Four strictly correlated electrons in a dot of 12 squares

In the continuous plane, the density ρ is constant on unit squares, listed with their lowest corners: A (1,0) 0.35, B (0,1) 0.25, C (1,1) 0.95, D (2,1) 0.85, E (3,1) 0.3, F (0,2) 0.15, G (1,2) 0.35, H (2,2) 0.35, J (0,3) 0.1, K (1,3) 0.15, L (2,3) 0.15, M (0,4) 0.05. Pairs at distance d repel with w = 1/d. V is the least mean repulsion of any plan, a joint distribution of the 4 positions with density ρ.

Bounds on V are rounded outwards (lower ones down, upper ones up). Gaps come from the printed numbers.

With ∫rρ = (7.4, 7.45) and ∫r²ρ ≈ 33.567, the mean d² of a pair is at most (2/3)(33.567 − 110.263/4) ≈ 4.001, which would need a fixed centre of mass. As w is falling and convex in d², V ≥ 2.999.

A plan on cell centres becomes a continuous one, with the same distances, when all particles slide together across their cells. This one gives V ≤ 4.108:
probability | cells | d² | repulsion, rounded
0.05 | ABDG | 2, 2, 4, 4, 2, 2 | 0.7071 + 0.7071 + 0.5000 + 0.5000 + 0.7071 + 0.7071 = 3.8284
0.15 | ACDK | 1, 2, 9, 1, 4, 5 | 1.0000 + 0.7071 + 0.3333 + 1.0000 + 0.5000 + 0.4472 = 3.9876
0.15 | ACEG | 1, 5, 4, 4, 1, 5 | 1.0000 + 0.4472 + 0.5000 + 0.5000 + 1.0000 + 0.4472 = 3.8944
0.05 | BCDH | 1, 4, 5, 1, 2, 1 | 1.0000 + 0.5000 + 0.4472 + 1.0000 + 0.7071 + 1.0000 = 4.6543
0.15 | BCDL | 1, 4, 8, 1, 5, 4 | 1.0000 + 0.5000 + 0.3536 + 1.0000 + 0.4472 + 0.5000 = 3.8008
0.15 | CDEG | 1, 4, 1, 1, 2, 5 | 1.0000 + 0.5000 + 1.0000 + 1.0000 + 0.7071 + 0.4472 = 4.6543
0.15 | CDFH | 1, 2, 2, 5, 1, 4 | 1.0000 + 0.7071 + 0.7071 + 0.4472 + 1.0000 + 0.5000 = 4.3614
0.1 | CDHJ | 1, 2, 5, 1, 8, 5 | 1.0000 + 0.7071 + 0.4472 + 1.0000 + 0.3536 + 0.4472 = 3.9551
0.05 | CDHM | 1, 2, 10, 1, 13, 8 | 1.0000 + 0.7071 + 0.3162 + 1.0000 + 0.2774 + 0.3536 = 3.6543

For a lower bound, take any plan and round each coordinate up or down at random, independently and without bias, to a mesh of spacing h. That adds a variance of h²/6 on average, so if w″ ≤ κ the repulsion rises by at most κh²/6 for each pair and axis, or 2κh² in all. Lowering 1/d to (3c² − d²)/(2c³) for d < c makes κ = 2/c³. Whatever the plan, each cell's weight goes equally to its corners, giving node occupations m. So for any potential u on the nodes, the rounded plan costs at least the mesh bound, Σmu + min(repulsion − Σu), minimized over all their configurations. For h = 1 and c = 2, with an optimal u rounded:
y = 0, x = 1, 2: m = 0.0875, 0.0875; u = 0.538, 0.64
y = 1, x = 0, 1, 2, 3, 4: m = 0.0625, 0.3875, 0.5375, 0.2875, 0.075; u = 0.532, 0.951, 1.091, 0.854, 0.435
y = 2, x = 0, 1, 2, 3, 4: m = 0.1, 0.425, 0.625, 0.375, 0.075; u = 0.634, 1.073, 1.242, 0.976, 0.536
y = 3, x = 0, 1, 2, 3: m = 0.0625, 0.1875, 0.25, 0.125; u = 0.464, 0.807, 0.938, 0.71
y = 4, x = 0, 1, 2, 3: m = 0.0375, 0.075, 0.075, 0.0375; u = 0.206, 0.397, 0.508, 0.356
y = 5, x = 0, 1: m = 0.0125, 0.0125; u = 0, 0.097
Rounded down, Σmu is 3.665 and the minimum is −0.6726, with particles at (1, 1), (3, 1), (2, 2) and (2, 4).

Finer meshes, with upper bounds from sliding plans across cells of side h (the best of which stands for V in gap/V), give
h | nodes | c | mesh bound | 2κh², rounded up | V ≥ | V ≤ | gap/V | time
1 | 22 | 2 | 2.992 | 0.500 | 2.492 | 4.108 | 44% | 0.04 s
1/2 | 67 | 1.6 | 3.345 | 0.245 | 3.100 | 3.727 | 17% | 1 s
1/3 | 136 | 1.4 | 3.482 | 0.162 | 3.320 | 3.668 | 9.5% | 11 s

Averages over the finest plan (uncertified):
one electron in | the others' centre | nearest neighbour
A, around (1.5, 0.5) | (2.0, 2.2) | 1.3
B, around (0.5, 1.5) | (2.3, 1.9) | 1.4
C, around (1.5, 1.5) | (2.0, 2.0) | 1.1
D, around (2.5, 1.5) | (1.6, 2.0) | 1.1
E, around (3.5, 1.5) | (1.5, 1.9) | 1.5
F, around (0.5, 2.5) | (2.3, 1.6) | 1.6
G, around (1.5, 2.5) | (2.0, 1.6) | 1.3
H, around (2.5, 2.5) | (1.5, 1.6) | 1.3
J, around (0.5, 3.5) | (2.0, 1.6) | 2.1
K, around (1.5, 3.5) | (1.9, 1.4) | 1.8
L, around (2.5, 3.5) | (1.8, 1.4) | 1.8
M, around (0.5, 4.5) | (2.0, 1.7) | 2.7